Magnetization curves of an Ising model on the hcp lattice, with J₁, J₁′, J₃ and J₄′

The infinite hcp lattice consists of the integer points (x, y, z) with x − y ≡ 0 mod 3 for even z and x − y ≡ 1 mod 3 for odd z, with metric R² = x² + xy + y² + 2z². Each site has a spin σ = ±1, and H = Σ J σᵢσⱼ, counting each pair once, with couplings labelled by symmetry class.

class | R² | example | pairs per site
1 | 3 | (0,0,0) to (1,1,0), Δz = 0 | 3
1′ | 3 | (0,0,0) to (1,0,1), Δz = ±1 | 3
3 | 8 | (0,0,0) to (0,0,2) | 1
4′ | 9 | (0,0,0) to (3,0,0), Δz = 0 | 3

Bound the least energy per site E₀ at each magnetization M from 0 to 1, for (J₁, J₁′, J₃, J₄′) = (4, 2, −1, 1), (20, −21, −5, 9), (5, −3, 1, 1), (3, −2, 1, −1), (5, 2, 5, −5), (20, 13, −11, −14), (8, 3, 3, 1) and (3, 1, 1, 1).

With spatial averages M = ⟨σ⟩ and C = ⟨σᵢσⱼ⟩, the energy per site is E = 3J₁C₁ + 3J₁′C₁′ + J₃C₃ + 3J₄′C₄′. An inequality that holds in every state of a small cluster can be averaged over all the cluster's symmetry images. That makes it a linear constraint on these moments in any configuration, periodic or not. Below, a, b, c, … are the values on a cluster's sites, in order, and brackets give the classes of their pairs. Coexisting domains of two structures attain the chord between their points (M, E). Kanamori's method proves a chord to be E₀ by writing E minus the chord as a sum of nonnegative terms.

For (4, 2, −1, 1), E = 12C₁ + 6C₁′ − C₃ + 3C₄′. A search of periodic cells suggests these structures, with moments (M, C₁, C₁′, C₃, C₄′):
I: σ = −1 only where x + y ≡ 0 mod 2 (4-site cell, B19 order); (0, −1/3, −1/3, 1, −1/3); E = −8
II: σ = −1 only at (0,0,0), (0,2,1), with periods (0,0,2), (2,2,0), (−2,4,0) (8-site cell, D0₁₉ order); (1/2, 0, 0, 1, 0); E = −1
III: σ = +1 everywhere; (1, 1, 1, 1, 1); E = 20

On the centred triangle a (0,0,0), b (3,0,0), c (1,1,0), d (0,3,0) [ac, bc, cd in class 1; ab, ad, bd in 4′], ⟨(a+b+c+d−1)²⟩ = 5 − 8M + 6C₁ + 6C₄′ ≥ 1, as the sum is odd, so L₁ = 2 − 4M + 3C₁ + 3C₄′ ≥ 0.
On the regular tetrahedron a (2,−1,0), b (0,0,0), c (1,1,0), d (1,0,1) [ab, ac, bc in 1; ad, bd, cd in 1′], ⟨(a+b+c+d−1)²⟩ = 5 − 8M + 6C₁ + 6C₁′ ≥ 1, so L₂ = 2 − 4M + 3C₁ + 3C₁′ ≥ 0.
On the rhombus a (2,−1,0), b (0,0,0), c (3,0,0), d (1,1,0) [ab, ac, ad, bd, cd in 1; bc in 4′], ⟨(a+b+c+d−1)²⟩ = 5 − 8M + 10C₁ + 2C₄′ ≥ 1, so L₃ = 2 − 4M + 5C₁ + C₄′ ≥ 0.
Chord I–II is exact, as E − (14M − 8) = (3/4)L₁ + 2L₂ + (3/4)L₃ + (1 − C₃) ≥ 0.
On (0,0,0), (3,0,0) [in class 4′], L₄ = ⟨(1−a)(1−b)⟩ = 1 − 2M + C₄′ ≥ 0.
On (0,0,0), (1,0,1) [in class 1′], L₅ = ⟨(1−a)(1−b)⟩ = 1 − 2M + C₁′ ≥ 0.
On (0,0,0), (1,1,0) [in class 1], L₆ = ⟨(1−a)(1−b)⟩ = 1 − 2M + C₁ ≥ 0.
Chord II–III is exact, as E − (42M − 22) = 3L₄ + 6L₅ + 12L₆ + (1 − C₃) ≥ 0.

So in a field, with energy E − hM, M = 0 for 0 < h < 14, M = 1/2 for 14 < h < 42 and M = 1 for h > 42. A linear program at fixed M also bounds E₀, starting from the range that the one-site moment leaves each term alone (Fréchet's inequalities). The table gives its bound at the M of I and II as larger clusters are admitted, and the worst gap there, relative to the 8 by which I beats a random arrangement with the same M, which has E = 0.

M | 0 | 1/2 | gap
each term alone (Fréchet) | −22 | −1 | 175%
plus L on ≤ 4 sites | −8 | −1 | 0

For (20, −21, −5, 9), E = 60C₁ − 63C₁′ − 5C₃ + 27C₄′. The candidates are:
IV: σ = −1 only where x + y + z ≡ 0 mod 2 (4-site cell); (0, −1/3, 1/3, 1, −1/3); E = −55
V: σ = −1 only where x − y ≡ 0, 1 mod 9 (6-site cell); (1/3, 1/9, 5/9, 1, −1/3); E = −127/3
III: M = 1, E = 19

On (0,0,0), (1,1,0), (1,0,1) [ab in 1; ac, bc in 1′], (a+b−c)² ≥ 1 gives L₇ = 1 + C₁ − 2C₁′ ≥ 0.
On the sites of L₂, ⟨(a+b+c−d−1)²⟩ = 5 − 4M + 6C₁ − 6C₁′ ≥ 1, so L₈ = 2 − 2M + 3C₁ − 3C₁′ ≥ 0.
Chord IV–V is exact, as E − (38M − 55) = 9L₁ + 30L₇ + L₈ + 5(1 − C₃) ≥ 0.
Chord V–III is exact, as E − (92M − 73) = 27L₄ + 3L₇ + 19L₈ + 5(1 − C₃) ≥ 0.
So M = 0 for 0 < h < 38, M = 1/3 for 38 < h < 92 and M = 1 for h > 92. At M = 0 the linear program's bound, with Fréchet's inequalities always kept, drops from −55 to −346/5 without L₁ and −75 without L₇. No other single L matters there.

For (5, −3, 1, 1), E = 15C₁ − 9C₁′ + C₃ + 3C₄′. The candidates are:
IV: M = 0, E = −8
VI: σ = −1 only at (0,0,0), (1,0,1), with periods (1,1,2), (1,1,−2), (−2,4,0) (8-site cell); (1/2, 0, 1/3, 0, 0); E = −3
III: M = 1, E = 10

On the triangular bipyramid a (1,0,−1), b (2,−1,0), c (0,0,0), d (1,1,0), e (1,0,1) [bc, bd, cd in 1; ab, ac, ad, be, ce, de in 1′; ae in 3], ⟨(b+c+d−a−e)²⟩ = 5 + 6C₁ − 12C₁′ + 2C₃ ≥ 1, so L₉ = 2 + 3C₁ − 6C₁′ + C₃ ≥ 0.
Chord IV–VI is exact, as E − (10M − 8) = (1/2)L₁ + (3/2)L₃ + L₈ + L₉ ≥ 0.
Chord VI–III is exact, as E − (26M − 16) = 3L₄ + 9L₆ + L₈ + L₉ ≥ 0.
So M = 0 for 0 < h < 10, M = 1/2 for 10 < h < 26 and M = 1 for h > 26. At M = 0 the linear program's bound drops from −8 to −43/5 without L₁, −10 without L₃ and −10 without L₉. No other single L matters there.

For (3, −2, 1, −1), E = 9C₁ − 6C₁′ + C₃ − 3C₄′. The candidates are:
VII: σ = +1 only where y + z ≡ 0 mod 3 (6-site cell); (−1/3, −1/3, 1/9, −1/3, 1); E = −7
VIII: σ = −1 only where x + z ≡ 0 mod 3 (6-site cell); (1/3, −1/3, 1/9, −1/3, 1); E = −7
III: M = 1, E = 1

On (0,0,0), (1,1,0), (−1,2,0) [all pairs in class 1], (a+b+c)² ≥ 1 gives L₁₀ = 1 + 3C₁ ≥ 0.
Chord VII–VIII is exact, as E + 7 = L₉ + 2L₁₀ + 3(1 − C₄′) ≥ 0.
Chord VIII–III is exact, as E − (12M − 11) = 6L₆ + L₉ + 3(1 − C₄′) ≥ 0.
So M = 1/3 for 0 < h < 12 and M = 1 for h > 12.

For (5, 2, 5, −5), E = 15C₁ + 6C₁′ + 5C₃ − 15C₄′. The candidates are:
IX: σ = −1 only where 4x + 3z ≡ 0, 2, 4, 7, 9, 11 mod 12 (12-site cell); (0, −1/3, 0, −1, 1); E = −25
X: σ = −1 only where 3x + z ≡ 0, 1, 4, 5 mod 9 (18-site cell); (1/9, −1/3, −1/27, −7/9, 1); E = −217/9
VIII: M = 1/3, E = −21
XI: σ = −1 only where 2x − z ≡ 1 mod 6 (6-site cell); (2/3, 1/3, 1/3, 1/3, 1); E = −19/3
III: M = 1, E = 11

On (0,0,0), (0,0,2) [in class 3], L₁₁ = ⟨(1−a)(1−b)⟩ = 1 − 2M + C₃ ≥ 0.
On the sites of L₉, ⟨(a+b+c+d+e)²⟩ = 5 + 6C₁ + 12C₁′ + 2C₃ ≥ 1, so L₁₂ = 2 + 3C₁ + 6C₁′ + C₃ ≥ 0.
Chord IX–X is exact, as E − (8M − 25) = 4L₁₀ + 4L₁₁ + L₁₂ + 15(1 − C₄′) ≥ 0.
On a (0,0,0), b (1,1,0), c (−1,2,0), d (0,3,0), e (1,0,1), f (−1,1,1), g (0,2,1), add these lines, whose means follow the arrows:
  −(a + b + c + e + f + g) → −6M
  ab + ac + bc + ef + eg + fg → 6C₁
  3dg + ae + af + be + bg + cf + cg → 9C₁′
  −3ad → −3C₄′
  bf + ce − 2ag → 0, in a further class 2, with R² = 6
Over 2⁷ states the least sum is −6, so L₁₃ = 2 − 2M + 2C₁ + 3C₁′ − C₄′ ≥ 0.
Chord X–VIII is exact, as E − (14M − 77/3) = (11/3)L₁₀ + 5L₁₁ + 2L₁₃ + 13(1 − C₄′) ≥ 0.
On the sites of L₁₃, add:
  −3(a + b + c + e + f + g) → −18M
  ab + ac + bc + ef + eg + fg → 6C₁
  3dg + ae + af + be + bg + cf + cg → 9C₁′
  −3ad → −3C₄′
  bf + ce − 2ag → 0, in class 2
Over 2⁷ states the least sum is −10, so L₁₄ = 10 − 18M + 6C₁ + 9C₁′ − 3C₄′ ≥ 0.
Chord VIII–XI is exact, as E − (44M − 107/3) = 11L₆ + 5L₁₁ + (2/3)L₁₄ + 13(1 − C₄′) ≥ 0.
Chord XI–III is exact, as E − (52M − 41) = 6L₅ + 15L₆ + 5L₁₁ + 15(1 − C₄′) ≥ 0.
So M = 0 for 0 < h < 8, M = 1/9 for 8 < h < 14, M = 1/3 for 14 < h < 44, M = 2/3 for 44 < h < 52 and M = 1 for h > 52. At M = 0 the linear program's bound drops from −25 to −77/3 without L₁₂. No other single L matters there.

For (20, 13, −11, −14), E = 60C₁ + 39C₁′ − 11C₃ − 42C₄′. The candidates are:
XII: σ = −1 only where 2x + 3z ≡ 0, 3, 5 mod 6 (6-site cell); (0, −1/3, −1/9, 1, 1); E = −232/3
XIII: σ = −1 only where y ≡ 0 mod 3 (6-site cell); (1/3, −1/3, 1/9, 1, 1); E = −206/3
XIV: σ = −1 only where 2x + 3z ≡ 1 mod 6 (6-site cell); (2/3, 1/3, 1/3, 1, 1); E = −20
III: M = 1, E = 46

Chord XII–XIII is exact, as E − (26M − 232/3) = (34/3)L₁₀ + 13L₁₃ + 11(1 − C₃) + 29(1 − C₄′) ≥ 0.
Chord XIII–XIV is exact, as E − (146M − 352/3) = 34L₆ + (13/3)L₁₄ + 11(1 − C₃) + 29(1 − C₄′) ≥ 0.
Chord XIV–III is exact, as E − (198M − 152) = 39L₅ + 60L₆ + 11(1 − C₃) + 42(1 − C₄′) ≥ 0.
So M = 0 for 0 < h < 26, M = 1/3 for 26 < h < 146, M = 2/3 for 146 < h < 198 and M = 1 for h > 198. At M = 0 the linear program's bound drops from −232/3 to −432/5 without L₁₀ and −86 without L₁₃. No other single L matters there.

For (8, 3, 3, 1), E = 24C₁ + 9C₁′ + 3C₃ + 3C₄′. The candidates are:
XV: σ = −1 only where 2x + 2y + z ≡ 0, 3 mod 4 (4-site cell); (0, −1/3, 0, −1, −1/3); E = −12
XVI: σ = −1 only where 2x − z ≡ 0, 1 mod 5 (10-site cell); (1/5, −1/3, −1/15, −3/5, 7/15); E = −9
VIII: M = 1/3, E = −5
XVII: σ = −1 only at (0,0,0), (0,2,3), with periods (1,1,2), (1,1,−2), (−2,4,0) (8-site cell); (1/2, 0, 1/6, 0, 0); E = 3/2
XVIII: σ = −1 only at (0,0,0), (4,0,3), with periods (1,1,2), (1,1,−2), (−4,5,0) (12-site cell); (2/3, 1/3, 1/3, 1/3, 1/3); E = 13
III: M = 1, E = 39

Chord XV–XVI is exact, as E − (15M − 12) = 3L₃ + (3/2)L₁₀ + (3/2)L₁₁ + (3/2)L₁₂ ≥ 0.
Chord XVI–VIII is exact, as E − (30M − 15) = 3L₂ + 3L₃ + 3L₁₁ ≥ 0.
On the sites of L₉, ⟨(a+b+c+d+e−2)²⟩ = 9 − 20M + 6C₁ + 12C₁′ + 2C₃ ≥ 1, so L₁₅ = 4 − 10M + 3C₁ + 6C₁′ + C₃ ≥ 0.
Chord VIII–XVII is exact, as E − (39M − 18) = 3L₃ + (9/2)L₆ + (3/2)L₁₁ + (3/2)L₁₅ ≥ 0.
On a cluster of 16 sites, optimized weights (not listed), checked on all 2¹⁶ states, give L₁₆ = 68 − 148M + 42C₁ + 39C₁′ + 6C₃ + 9C₄′ ≥ 0.
Chord XVII–XVIII is not proved: E − (69M − 366/11) = (51/44)L₄ + (45/44)L₅ + (339/22)L₆ + (39/22)L₁₁ + (9/44)L₁₆ ≥ 0 falls 3/11 short, at moments (7/11, 3/11, 3/11, 3/11, 3/11) for which no structure was found.
Chord XVIII–III is exact, as E − (78M − 39) = 3L₄ + 9L₅ + 24L₆ + 3L₁₁ ≥ 0.
So M = 0 for 0 < h < 15, M = 1/5 for 15 < h < 30, M = 1/3 for 30 < h < 39 and M = 1 for h > 78. This leaves out the structures next to an unproved chord. At M = 0 the linear program's bound drops from −12 to −15 without L₁₂. No other single L matters there.

For (3, 1, 1, 1), E = 9C₁ + 3C₁′ + C₃ + 3C₄′. The candidates are:
XV: M = 0, E = −5
XIX: σ = −1 only at (1,0,−3), (1,3,−3), (0,3,−2), (2,1,−1), (0,2,−1), (0,0,0), (1,0,1), (1,3,1), (3,0,2), (1,1,2), (0,2,3), (0,0,4), (0,3,4), (2,1,5), (3,0,6), (1,1,6), with periods (2,2,0), (−2,4,0), (0,0,10) (40-site cell); (1/5, −1/5, −1/15, −3/5, −1/5); E = −16/5
XX: σ = −1 only at (0,0,0), (0,3,0), (4,0,1), (1,0,3), with periods (1,1,2), (1,1,−2), (−4,5,0) (12-site cell); (1/3, −1/9, 0, −1/3, −1/9); E = −5/3
XVII: M = 1/2, E = 1/2
XVIII: M = 2/3, E = 16/3
III: M = 1, E = 16

On a (1,0,−1), b (2,−1,0), c (0,0,0), d (3,0,0), e (1,1,0), f (1,0,1), add:
  −(a + b + c + d + e + f) → −6M
  bc + bd + be + ce + de → 5C₁
  ab + ac + ae + bf + cf + ef → 6C₁′
  2af → 2C₃
  cd → C₄′
Over 2⁶ states the least sum is −4, so L₁₇ = 4 − 6M + 5C₁ + 6C₁′ + 2C₃ + C₄′ ≥ 0.
Chord XV–XIX is exact, as E − (9M − 5) = (1/2)L₁ + L₃ + (1/2)L₁₇ ≥ 0.
Chord XIX–XX is not proved: E − ((23/2)M − 45/8) = (37/64)L₁ + (69/64)L₃ + (5/16)L₁₁ + (5/16)L₁₅ + (3/16)L₁₇ ≥ 0 falls 1/8 short, at moments (1/4, −1/6, −1/12, −1/2, −1/6) for which no structure was found.
Chord XX–XVII is exact, as E − (13M − 6) = (5/8)L₁ + (9/8)L₃ + (1/2)L₁₁ + (1/2)L₁₅ ≥ 0.
Chord XVII–XVIII is not proved: E − (29M − 155/11) = (105/44)L₄ + (15/44)L₅ + (135/22)L₆ + (13/22)L₁₁ + (3/44)L₁₆ ≥ 0 falls 1/11 short, at moments (7/11, 3/11, 3/11, 3/11, 3/11) for which no structure was found.
Chord XVIII–III is exact, as E − (32M − 16) = 3L₄ + 3L₅ + 9L₆ + L₁₁ ≥ 0.
So M = 0 for 0 < h < 9 and M = 1 for h > 32. This leaves out the structures next to an unproved chord. At M = 0 the linear program's bound drops from −5 to −29/5 without L₁. No other single L matters there.

The searches whose results were kept took 2 s.